BC¹⁰⁺ at a bond length of 1: from a local energy fitted at a few configurations to a proof

An electron moves around two fixed nuclei on the z axis: A, of charge 6, at z = −0.5, and B, of charge 5, at z = 0.5. Its distances are a from A and b from B. E is the ground-state energy. In atomic units, without the constant Coulomb energy between A and B,
  H = −∇²/2 + V, with V = −6/a − 5/b.
A large variational calculation gives E ≈ −23.0700 (computed), and the continuum starts at 0. The task is to prove a lower bound without a basis set.

The configurations are |a − b| ≤ 1 ≤ a + b. Let c = (a² + b² − 1)/(2ab), the cosine of the angle between the directions to A and B. The lowest state is unique and has no nodes, so it is a function of a and b. With Δ = ∇²,
  |∇a|² = 1, |∇b|² = 1, ∇a·∇b = c, Δa = 2/a, Δb = 2/b.

The local energy of φ = exp(−S) is
  W = Hφ/φ = V + ΔS/2 − |∇S|²/2.
For any state ψ of this form, integration by parts gives ⟨ψ|H − W|ψ⟩ = ∫|∇ψ − ψ∇φ/φ|²/2 ≥ 0, so E ≥ inf W (Barta's inequality). Here S must be finite inside the region. It may have cusps, but no kink across a surface, which would add a delta function to W. It is easy to choose the coefficients that maximize the lowest W on a sample of configurations, but that proves nothing, since the optimum tends to push W down wherever it is not sampled. So minimize W numerically to find a counterexample, a simple configuration where W is lower, add it to the sample, and optimize again. The coefficients are rounded one at a time, optimizing the rest again. Rounding can lower W a little. The final bound is a round number just below inf W, and its gap to E comes from the printed numbers. Where W can diverge, the constraint is that its leading coefficient is not negative. Limits are for ε → 0⁺.

Take S = αa + βb + γ ln(3 − a + b) + δ(a − b)⁴ + η(a − b)⁶, for which
  ∂S/∂a = α + 4δ(a − b)³ + 6η(a − b)⁵ − γ/(3 − a + b),
  ∂S/∂b = β − 4δ(a − b)³ − 6η(a − b)⁵ + γ/(3 − a + b),
  ΔS = 2α/a + 8δ(a − b)³/a + 12η(a − b)⁵/a + 2β/b − 8δ(a − b)³/b − 12η(a − b)⁵/b + 24δ(a − b)² + 60η(a − b)⁴ − 24δc(a − b)² − 60ηc(a − b)⁴ − 2γ/(a(3 − a + b)) + 2γ/(b(3 − a + b)) − 2γ/(3 − a + b)² + 2γc/(3 − a + b)².
The last three terms of S were picked by scanning about 30 simple ones, with constants sized from the variational wave function. That scan already optimized S over all configurations, and proved E ≥ −23.45 with
  S = 13.53a − 7.3b + 27 ln(3 − a + b) + 0.32(a − b)⁴ − 0.09(a − b)⁶.
Here the coefficients are found again from a sample, and the known optimum's gap to E sets how finely to round, and when to stop.

Begin with a sample of typical configurations, drawn at random from the variational wave function and moved to the nearest points of a coarse grid:
  a = 0.325, b = 1.275 (on the side of A): W ≈ −22.38 + 3.077α + 0.7843β − 0.5879γ − 6.588δ − 7.769η − (0.7071α + 0.6239β − 0.02106γ − 0.2853δ − 0.3862η)² − (0.3328β + 0.08424γ + 1.141δ + 1.545η)²
  a = 0.2, b = 1 (on the side of A): W ≈ −35 + 5α + β − 1.115γ − 1.28δ + 3.195η − (0.7071α + 0.07071β − 0.1675γ − 1.303δ − 1.251η)² − (0.7036β + 0.1851γ + 1.441δ + 1.383η)²
  a = 0.17, b = 0.87 (on the side of A): W ≈ −41.041 + 5.8824α + 1.1494β − 1.4051γ + 3.6444δ + 7.6462η − (0.70711α − 0.51204β − 0.3295γ − 1.6727δ − 1.2294η)² − (0.48766β + 0.1318γ + 0.66907δ + 0.49177η)²
  a = 0.4, b = 1.2 (on the side of A): W ≈ −19.17 + 2.5α + 0.8333β − 0.4646γ − 0.5333δ + 1.331η − (0.7071α + 0.4419β − 0.06978γ − 0.5431δ − 0.5213η)² − (0.552β + 0.1453γ + 1.13δ + 1.085η)²
  a = 0.2, b = 1.2 (on the axis, on the side of A): W = −α²/2 − αβ − β²/2 + 5α + 5β/6 − 25γ/24 − 50δ/3 − 25η − 205/6
  a = 0.12, b = 0.92 (on the side of A): W ≈ −55.4348 + 8.33333α + 1.08696β − 2.01985γ − 2.31884δ + 5.78783η − (0.707107α − 0.445785β − 0.303392γ − 2.36112δ − 2.26668η)² − (0.548886β + 0.144444γ + 1.12412δ + 1.07915η)²
  a = 0.15, b = 1.05 (on the side of A): W ≈ −44.762 + 6.6667α + 0.95238β − 1.5049γ − 10.8δ − 8.3731η − (0.70711α + 0.2806β − 0.10936γ − 1.2437δ − 1.5111η)² − (0.64905β + 0.16642γ + 1.8926δ + 2.2995η)²
  a = 0.15, b = 0.85 (between A and B, on the side of A): W ≈ −45.882 + 6.6667α + 1.1765β − 1.6299γ + 4.2275δ + 8.8696η − (0.70711α − 0.70711β − 0.38222γ − 1.9403δ − 1.4261η)²
  a = 0.1, b = 1 (on the side of A): W ≈ −65 + 10α + β − 2.37γ − 17.01δ − 13.19η − (0.7071α + 0.03536β − 0.1722γ − 1.959δ − 2.38η)² − (0.7062β + 0.1811γ + 2.059δ + 2.502η)²
  a = 0.05, b = 0.95 (between A and B, on the side of A): W ≈ −125.26 + 20α + 1.0526β − 4.9898γ − 35.811δ − 27.763η − (0.70711α − 0.70711β − 0.36262γ − 4.1238δ − 5.0105η)²
  a = 0.075, b = 1.025 (on the side of A): W ≈ −84.878 + 13.3333α + 0.97561β − 3.16918γ − 35.513δ − 41.8775η − (0.707107α + 0.258698β − 0.113521γ − 1.53782δ − 2.08182η)² − (0.658085β + 0.166604γ + 2.2569δ + 3.05528η)²
  a = 0.06, b = 1.04 (on the side of A): W ≈ −104.808 + 16.6667α + 0.961538β − 3.96604γ − 55.4693δ − 76.3969η − (0.707107α + 0.482736β − 0.0563745γ − 0.844703δ − 1.21688η)² − (0.516687β + 0.129821γ + 1.94521δ + 2.80227η)²
  a = 0.35, b = 1.25 (on the side of A): W ≈ −21.143 + 2.8571α + 0.8β − 0.54175γ − 3.888δ − 3.0143η − (0.70711α + 0.55356β − 0.03937γ − 0.44773δ − 0.54399η)² − (0.43996β + 0.11281γ + 1.2829δ + 1.5588η)²
  a = 0.25, b = 0.95 (on the side of A): W ≈ −29.263 + 4α + 1.0526β − 0.87501γ + 2.2695δ + 4.7616η − (0.70711α − 0.052103β − 0.20519γ − 1.0416δ − 0.7656η)² − (0.70518β + 0.19059γ + 0.96751δ + 0.71112η)²
  a = 0.35, b = 1.05 (on the side of A): W ≈ −21.9 + 2.857α + 0.9524β − 0.5655γ + 1.467δ + 3.077η − (0.7071α + 0.2165β − 0.1326γ − 0.6732δ − 0.4948η)² − (0.6732β + 0.1819γ + 0.9236δ + 0.6788η)²
  a = 0.3, b = 1.1 (on the side of A): W ≈ −24.545 + 3.3333α + 0.90909β − 0.67573γ − 0.77576δ + 1.9363η − (0.70711α + 0.32141β − 0.1015γ − 0.7899δ − 0.75831η)² − (0.62984β + 0.16575γ + 1.2899δ + 1.2383η)²
  a = 0.15, b = 0.95 (on the side of A): W ≈ −45.263 + 6.6667α + 1.0526β − 1.5649γ − 1.7965δ + 4.484η − (0.70711α − 0.18608β − 0.23505γ − 1.8292δ − 1.7561η)² − (0.68218β + 0.17952γ + 1.3971δ + 1.3412η)²
  a = 0.45, b = 1.15 (on the side of A): W ≈ −17.68 + 2.222α + 0.8696β − 0.4016γ + 1.042δ + 2.185η − (0.7071α + 0.3587β − 0.09417γ − 0.478δ − 0.3514η)² − (0.6094β + 0.1647γ + 0.8361δ + 0.6145η)²
  a = 0.2, b = 0.9 (on the side of A): W ≈ −35.556 + 5α + 1.1111β − 1.1545γ + 2.9944δ + 6.2826η − (0.70711α − 0.29463β − 0.27074γ − 1.3744δ − 1.0102η)² − (0.6428β + 0.17373γ + 0.88192δ + 0.64821η)²
  a = 0.11, b = 1.09 (on the side of A): W ≈ −59.13 + 9.091α + 0.9174β − 2.064γ − 28.87δ − 39.76η − (0.7071α + 0.5903β − 0.02934γ − 0.4396δ − 0.6333η)² − (0.3892β + 0.0978γ + 1.465δ + 2.111η)²
  a = 0.25, b = 1.15 (on the side of A): W ≈ −28.35 + 4α + 0.8696β − 0.8244γ − 5.917δ − 4.587η − (0.7071α + 0.4735β − 0.05991γ − 0.6813δ − 0.8278η)² − (0.5252β + 0.1347γ + 1.532δ + 1.861η)²
  a = 0.85, b = 0.15 (between A and B, on the side of B): W ≈ −40.392 + 1.1765α + 6.6667β + 2.009γ + 4.2275δ + 8.8696η − (0.70711α − 0.70711β − 0.61488γ + 1.9403δ + 1.4261η)²
The last 16 were added one at a time, because the fits to smaller samples gave huge coefficients.

Round 1. The best coefficients for the sample are about η = −2.3, δ = 5.253, γ = 85, β = −29.315 and α = 35.334, and the lowest W in it is then −21.97. That is above the computed E, so W must be lower somewhere else.
A counterexample is a = 0.4, b = 0.6 (between A and B, on the side of A), where
  W ≈ −23.333 + 2.5α + 1.6667β − 0.45573γ + 0.93333δ + 0.0944η − (0.70711α − 0.70711β − 0.44194γ − 0.045255δ − 0.0027153η)².
With these coefficients that is −80.6. Add it to the sample.

Round 2. The best coefficients for the sample are about η = −0.11, δ = 0.33, γ = 20, β = −5.52 and α = 11.704, and the lowest W in it is then −23.20.
A counterexample is a = 1 + ε, b = ε (at B), where
  εW → β + γ/2 − 4δ − 6η − 5.
With these coefficients that is −1.2, so W → −∞. Add it to the sample.

Round 3. The best coefficients for the sample are about η = −0.163, δ = 0.486, γ = 27.2, β = −7.62 and α = 13.828, and the lowest W in it is then −23.22.
A counterexample is a = 0.99, b = 0.01 (between A and B, on the side of B), where
  W ≈ −506.061 + 1.0101α + 100β + 48.5148γ − 349.624δ − 481.532η − (0.707107α − 0.707107β − 0.700106γ + 5.32419δ + 7.67002η)².
With these coefficients that is −32.37. Add it to the sample.

Round 4. The best coefficients for the sample are about η = −0.17, δ = 0.506, γ = 28, β = −7.857 and α = 14.07, and the lowest W in it is then −23.22.
A counterexample is a = 0.97, b = 0.03 (between A and B, on the side of B), where
  W ≈ −172.852 + 1.03093α + 33.3333β + 15.2095γ − 86.113δ − 95.3963η − (0.707107α − 0.707107β − 0.686511γ + 4.69849δ + 6.22738η)².
With these coefficients that is −27.49. Add it to the sample.

Round 5. The best coefficients for the sample are about η = −0.18, δ = 0.536, γ = 29.6, β = −8.32 and α = 14.53, and the lowest W in it is then −23.22.
A counterexample is a = 0.3, b = 0.7 (between A and B, on the side of A), where
  W ≈ −27.143 + 3.3333α + 1.4286β − 0.73323γ + 3.3524δ + 1.419η − (0.70711α − 0.70711β − 0.41595γ − 0.36204δ − 0.086889η)².
With these coefficients that is −24.20. Add it to the sample.

Round 6. The best coefficients for the sample are about η = −0.116, δ = 0.38, γ = 27.2, β = −7.46 and α = 13.666, and the lowest W in it is then −23.32.
A counterexample is a = 0.95, b = 0.05 (between A and B, on the side of B), where
  W ≈ −106.316 + 1.05263α + 20β + 8.56904γ − 35.8105δ − 27.7634η − (0.707107α − 0.707107β − 0.673435γ + 4.12385δ + 5.01047η)².
With these coefficients that is −24.17. Add it to the sample.

Round 7. The best coefficients for the sample are about η = −0.12, δ = 0.39, γ = 27.8, β = −7.63 and α = 13.834, and the lowest W in it is then −23.33.
A counterexample is a = 0.3, b = 0.8 (on the side of A), where
  W ≈ −26.25 + 3.3333α + 1.25β − 0.72279γ + 3.6458δ + 2.5391η − (0.70711α − 0.39775β − 0.31567γ − 0.55243δ − 0.20716η)² − (0.58463β + 0.16704γ + 0.29232δ + 0.10962η)².
With these coefficients that is −23.56. Add it to the sample.

Round 8. The best coefficients for the sample are about η = −0.092, δ = 0.322, γ = 26.7, β = −7.24 and α = 13.445, and the lowest W in it is then −23.38.
A counterexample is a = 0.99, b = 0.11 (on the side of B), where
  W ≈ −51.515 + 1.0101α + 9.0909β + 3.5812γ − 12.402δ − 6.9518η − (0.70711α − 0.025323β − 0.34549γ + 1.9965δ + 2.3192η)² − (0.70665β + 0.33333γ − 1.9263δ − 2.2375η)².
With these coefficients that is −23.64. Add it to the sample.

Round 9. The best coefficients for the sample are about η = −0.094, δ = 0.33, γ = 27.3, β = −7.407 and α = 13.615, and the lowest W in it is then −23.38.
A counterexample is a = 0.3, b = 0.9 (on the side of A), where
  W ≈ −25.56 + 3.333α + 1.111β − 0.7087γ + 3.2δ + 3.571η − (0.7071α − 0.1309β − 0.2328γ − 0.7241δ − 0.391η)² − (0.6949β + 0.193γ + 0.6004δ + 0.3242η)².
With these coefficients that is −23.43. Add it to the sample.

Round 10. The best coefficients for the sample are about η = −0.12, δ = 0.385, γ = 28, β = −7.645 and α = 13.866, and the lowest W in it is then −23.40.
A counterexample is a = 0.11, b = 1.06 (on the side of A), where
  W ≈ −59.262 + 9.0909α + 0.9434β − 2.0895γ − 23.414δ − 27.61η − (0.70711α + 0.41147β − 0.074845γ − 1.0139δ − 1.3726η)² − (0.57506β + 0.14558γ + 1.9722δ + 2.6698η)².
With these coefficients that is −23.46. Add it to the sample.

Round 11. The best coefficients for the sample are about η = −0.12, δ = 0.377, γ = 28, β = −7.64 and α = 13.848, and the lowest W in it is then −23.42.
No configuration is much lower now. With S = 13.848a − 7.64b + 28 ln(3 − a + b) + 0.377(a − b)⁴ − 0.12(a − b)⁶, the inequality W ≥ −23.45, with its denominators cleared, was verified rigorously for all configurations by Bernstein subdivision. That proves E ≥ −23.45, which leaves a gap of 0.38 to the computed E. This bound is the same as the one that the scan had already proved. Without rounding, the lowest W in the sample could reach −23.41 (computed). So no coefficients can give more than about that, and the rest of the gap needs more terms.